One hole at infinite repulsion on an octahedron

Five electrons, at most one to a site, move with the hopping T for each spin, whose one-particle matrix is also called T. For this Hamiltonian H, enclose the lowest eigenvalue E₀, and compare it with the fully polarized states, for
  (a) T = (c₁†c₂ + c₁†c₃ + c₁†c₄ + c₁†c₅ + c₂†c₃ + c₂†c₄ + c₂†c₆ + c₃†c₅ + c₃†c₆ + c₄†c₅ + c₄†c₆ + c₅†c₆ + h.c.)
  (b) T = (2c₁†c₂ + c₁†c₃ + 2c₁†c₄ + c₁†c₅ + c₂†c₃ + 2c₂†c₄ + c₂†c₆ + 2c₃†c₅ + 2c₃†c₆ + c₄†c₅ + c₄†c₆ + 2c₅†c₆ + h.c.)
  (c) T = (c₁†c₂ + 2c₁†c₃ + c₁†c₄ + 2c₁†c₅ + c₂†c₃ + c₂†c₄ + c₂†c₆ + 2c₃†c₅ + c₃†c₆ + c₄†c₅ + c₄†c₆ + c₅†c₆ + h.c.)
  (d) T = (c₁†c₂ + c₁†c₃ + c₁†c₄ + c₁†c₅ + 3c₂†c₃ + 3c₂†c₄ + 3c₂†c₆ + c₃†c₅ + 3c₃†c₆ + c₄†c₅ + 3c₄†c₆ + c₅†c₆ + h.c.)

Bounds are rounded outwards (lower ones down, upper ones up). Percentages come from the rounded numbers as printed.

(a) Split a state by the hole's site. Each hop maps one part unitarily onto another, so by Cauchy–Schwarz the energy is at least that of one particle whose amplitudes are the parts' norms, with every hopping negative (Nagaoka). For a positive vector, the least ratio of image to vector bounds that matrix from below. The negative hoppings map (1, 1, 1, 1, 1, 1) to (−4, −4, −4, −4, −4, −4), so E₀ ≥ −4.

Among polarized electrons the hole moves with −T. Here −T already has only negative hoppings, so a polarized state is a ground state. The amplitudes (1, 1, 1, 1, 1, 1) go to (−4, −4, −4, −4, −4, −4), and ⟨H⟩ = −24/6 = −4. The bounds meet, so E₀ = −4.

(b) The negative hoppings map (1, 1, 1, 1, 1, 1) to (−6, −6, −6, −6, −6, −6), so E₀ ≥ −6.

Here −T already has only negative hoppings, so a polarized state is a ground state. The amplitudes (1, 1, 1, 1, 1, 1) go to (−6, −6, −6, −6, −6, −6), and ⟨H⟩ = −36/6 = −6. The bounds meet, so E₀ = −6.

(c) The negative hoppings map (21, 13, 21, 13, 21, 13) to (−110, −68, −110, −68, −110, −68), so E₀ ≥ −110/21 ≥ −5.2381.

Here −T already has only negative hoppings, so a polarized state is a ground state. The amplitudes (5, 3, 5, 3, 5, 3) go to (−26, −16, −26, −16, −26, −16), and ⟨H⟩ = −534/102 = −89/17 ≤ −5.2352.

Hence −5.2381 ≤ E₀ ≤ −5.2352, a gap of 0.055% of the trial energy's depth below the spectrum's mean (at 0). Numerically (uncertified) E₀ ≈ −5.23607, so the lower bound has 70% of the slack.

(d) The negative hoppings map (4, 11, 9, 9, 4, 11) to (−33, −91, −74, −74, −33, −91), so E₀ ≥ −91/11 ≥ −8.2728.

Here −T already has only negative hoppings, so a polarized state is a ground state. The amplitudes (2, 5, 4, 4, 2, 5) go to (−15, −41, −34, −34, −15, −41), and ⟨H⟩ = −742/90 = −371/45 ≤ −8.2444.

Hence −8.2728 ≤ E₀ ≤ −8.2444, a gap of 0.34% of the trial energy's depth below the spectrum's mean (at 0). Numerically E₀ ≈ −8.2523, so the lower bound has 72% of the slack.